Five strictly correlated electrons in a row of three Gaussian dots

On a continuous line, the density ρ is a sum of normalized peaks, with weights 1 for exp(−x²), 0.9 for exp(−0.5(x − 4)²) and 3.1 for exp(−(x − 8)²). Pairs at distance d repel with w = 1/d. V is the least mean repulsion of any plan, a joint distribution of the five positions with density ρ.

Bounds on the repulsion are rounded outwards (lower ones down, upper ones up), but the terms of a sum to the nearest. Gaps come from the printed numbers.

Let N(x) be the mean number to the left of x. For falling, convex w, Seidl's plan is optimal (Colombo, De Pascale and Di Marino): draw t uniformly from (0, 1), and put the electrons where N(x) = t, t + 1, t + 2, t + 3 and t + 4. It keeps the count in every interval as steady as whole numbers allow. Here the electrons' territories meet at x = 1.67, 6.70, 7.74 and 8.33.

To bound its energy, cut t into K equal slices. Since w is convex, a pair's mean repulsion in a slice is at least w at its mean distance (Jensen), and at most the chord of w there, drawn across all distances that the positions' ranges allow (w at the least, if they are unbounded). For K = 5, with the chords from unrounded positions:
t | ranges of the positions | mean positions | repulsion ≥ | ≤
0 to 0.2 | −∞ to −0.60, 1.67 to 3.24, 6.70 to 7.08, 7.74 to 7.86, 8.33 to 8.46 | −0.990, 2.686, 6.918, 7.797, 8.391 | 0.272 + 0.126 + 0.114 + 0.107 + 0.236 + 0.196 + 0.175 + 1.138 + 0.679 + 1.684 ≥ 4.72 | 5.13
0.2 to 0.4 | −0.60 to −0.18, 3.24 to 3.86, 7.08 to 7.30, 7.86 to 7.97, 8.46 to 8.61 | −0.376, 3.562, 7.198, 7.914, 8.533 | 0.254 + 0.132 + 0.121 + 0.112 + 0.275 + 0.230 + 0.201 + 1.397 + 0.749 + 1.616 ≥ 5.08 | 5.27
0.4 to 0.6 | −0.18 to 0.18, 3.86 to 4.43, 7.30 to 7.47, 7.97 to 8.09, 8.61 to 8.80 | 0.000, 4.142, 7.387, 8.029, 8.701 | 0.241 + 0.135 + 0.125 + 0.115 + 0.308 + 0.257 + 0.219 + 1.558 + 0.761 + 1.488 ≥ 5.20 | 5.39
0.6 to 0.8 | 0.18 to 0.59, 4.43 to 5.22, 7.47 to 7.61, 8.09 to 8.20, 8.80 to 9.07 | 0.376, 4.784, 7.540, 8.144, 8.925 | 0.227 + 0.140 + 0.129 + 0.117 + 0.363 + 0.298 + 0.241 + 1.656 + 0.722 + 1.280 ≥ 5.17 | 5.38
0.8 to 1 | 0.59 to 1.67, 5.22 to 6.70, 7.61 to 7.74, 8.20 to 8.33, 9.07 to ∞ | 0.964, 6.056, 7.674, 8.264, 9.382 | 0.196 + 0.149 + 0.137 + 0.119 + 0.618 + 0.453 + 0.301 + 1.695 + 0.585 + 0.894 ≥ 5.14 | 6.23

Averaging over the slices, with the last upper bound standing for V in gap/V:
K | V ≥ | V ≤ | gap/V | time
1 | 4.88 | no bound | – | 0.02 s
2 | 4.99 | 7.61 | 51% | 0.03 s
5 | 5.062 | 5.480 | 8.2% | 0.05 s
20 | 5.093 | 5.128 | 0.69% | 0.2 s
100 | 5.09595 | 5.09845 | 0.049% | 0.8 s
500 | 5.096113 | 5.096374 | 0.0051% | 4 s

The dual certificate is the Kantorovich potential u, whose slope at x is the leftward force from the other electrons when one is at x. With u(−∞) = 0, uncertified and from unrounded positions:
x | ρ | N(x) | the others | u′ | u
−1 | 0.21 | 0.079 | 2.6, 6.9, 7.8, 8.4 | 0.12 | 0.70
0 | 0.56 | 0.500 | 4.1, 7.4, 8.0, 8.7 | 0.11 | 0.81
1 | 0.21 | 0.923 | 6.4, 7.7, 8.3, 9.4 | 0.09 | 0.91
2 | 0.059 | 1.018 | −1.5, 6.8, 7.7, 8.3 | 0.02 | 0.98
3 | 0.22 | 1.143 | −0.8, 7.0, 7.8, 8.4 | 0.07 | 1.02
4 | 0.36 | 1.450 | −0.1, 7.3, 8.0, 8.7 | 0.14 | 1.12
5 | 0.22 | 1.757 | 0.5, 7.6, 8.2, 9.0 | 0.26 | 1.32
6 | 0.081 | 1.887 | 0.9, 7.7, 8.3, 9.3 | 0.61 | 1.72
7 | 0.65 | 2.143 | −0.8, 3.0, 7.8, 8.4 | 1.90 | 2.84
8 | 1.7 | 3.450 | −0.1, 4.0, 7.3, 8.7 | −0.08 | 5.04
9 | 0.64 | 4.756 | 0.5, 5.0, 7.6, 8.2 | −2.05 | 2.66

Moving the peaks, with their shapes fixed (K = 200):
centres | V ≥ | V ≤
0, 2, 4 | 6.7029 | 6.7040
0, 3, 6 | 5.61499 | 5.61594
0, 6, 12 | 4.6267 | 4.6280
0, 8, 16 | 4.4042 | 4.4057